A random-field ferromagnet on the three-leg ladder, repeating every 18 sites

The infinite three-leg ladder consists of the integer points (x, y) with y = 0, 2 (type A) or 1 (type B), with metric R² = x² + y². Spins σ = ±1 have H = −Σ J σσ′ − Σ η σ, with bonds on the pairs at R² = 1. The couplings have period (6,0). A cell's sites are a (0,0), b (1,0), c (2,0), d (3,0), e (4,0), f (5,0), g (0,1), h (1,1), i (2,1), j (3,1), k (4,1), l (5,1), m (0,2), n (1,2), o (2,2), p (3,2), q (4,2), r (5,2). Two letters name a bond, which may cross into the next cell. Unless listed, J = 1 and η = 0.

Sample 1: η = −1 on j; η = 1 on b, n; η = 2 on d, k, o; η = −3 on l, m; η = 3 on h; η = 4 on i.
Sample 2: η = −1 on n; η = 1 on l; η = −2 on e, j; η = 2 on k; η = −3 on i; η = 3 on m.
Sample 3: η = −1 on f; η = 1 on e, m; η = −2 on q; η = 2 on b, d, j; η = −3 on i, n, r; η = 3 on p; η = 4 on h, k.
Sample 4: η = −1 on l; η = 1 on a; η = 2 on m; η = −3 on c; η = 3 on q.

Bound each sample's ground-state energy per cell, E₀, over all configurations of the infinite lattice.

Per cell, E = −S + 2W, where S is the sum of the strengths |J| and |η|, and W is that sum over the broken (positive) terms. A path of bonds between opposite fields, written [a…b], must break a bond or an end's field. If such paths are weighted so that those through each term add to at most its strength, their total weight is at most W. Those tried here repeat no letter and have at most 6 terms.

Sample 1 has S = 52. Its shortest candidates have 3 terms ([dj], [ij], [jk], [kl], [mn]), and the best weights give W ≥ 3. Breaking kl, mn, j in every cell (a single letter is a field) would pay for these, but gives [hgm] no break. Allowing up to 4, 5 terms (12, 47 candidates) gives 4, 7.
The certificate puts weight 1 on [ij], [kl], [mn], [hgm], [bagl], [defl], [kqrm]. So E₀ ≥ −52 + 2·7 = −38.
Setting σ = +1 on the whole cell breaks j, l, m, so W = 7 and E₀ = −38. The shortest paths proved 43% of W. A ground state can break terms with spare strength only at zero density, and here these are af, bc, bh, cd, ci, dj, ek, hi, hn, io, jk, jp, lr, no, op, pq, d, h, i, o.

Sample 2 has S = 44. Its shortest candidates have 3 terms ([ek], [jk], [mn]), and the best weights give W ≥ 3. Breaking ek, jk, mn in every cell would pay for these, but gives [efl] no break. Allowing up to 4, 5, 6 terms (7, 20, 59 candidates) gives 4, 5, 6.
The certificate puts weight 1 on [ek], [jk], [mn], [efl], [ihgm], [jpqrm]. So E₀ ≥ −44 + 2·6 = −32.
Setting σ = +1 only on m breaks gm, mn, mr, k, l, so W = 6 and E₀ = −32. The shortest paths proved 50% of W. Strength is spare on ab, af, ag, bc, bh, cd, ci, de, dj, gl, hn, ij, io, kl, kq, lr, no, op, i.

Sample 3 has S = 61. Its shortest candidates have 3 terms ([ef], [hi], [hn], [ij], [kq], [mn], [mr], [pq]), and the best weights give W ≥ 7. Breaking ef, hi, hn, ij, kq, pq, m in every cell would pay for these, but gives [bci] no break. Allowing up to 4, 5 terms (28, 70 candidates) gives 10, 11.
The certificate puts weight 1 on [ef], [hn], [hi], [ij], [kq], [mn], [pq], [dci], [klr], [nop], [hgmr]. So E₀ ≥ −61 + 2·11 = −39.
Setting σ = −1 only on m, n, q, r breaks gm, hn, kq, lr, no, pq, f, i, m, so W = 11 and E₀ = −39. The shortest paths proved 64% of W. Strength is spare on ab, af, ag, bc, bh, de, dj, ek, fl, gl, io, jk, jp, qr, b, d, h, j, k, p, r.

Sample 4 has S = 40. Its shortest candidates have 4 terms ([abc], [afl], [agl], [lgm], [lkq], [lrm], [lrq]), and the best weights give W ≥ 2. Breaking ab, l in every cell would pay for these, but gives [afedc] no break. Allowing up to 6 terms (32 candidates) gives 4.
The certificate puts weight 1 on [abc], [lgm], [cdjpq], [cionm]. So E₀ ≥ −40 + 2·4 = −32.
Setting σ = +1 on the whole cell breaks c, l, so W = 4 and E₀ = −32. The shortest paths proved 50% of W. Strength is spare on af, ag, bh, de, ef, ek, fl, gh, hi, hn, ij, jk, kl, kq, lr, mr, op, qr, q.

All this took 0.3 s.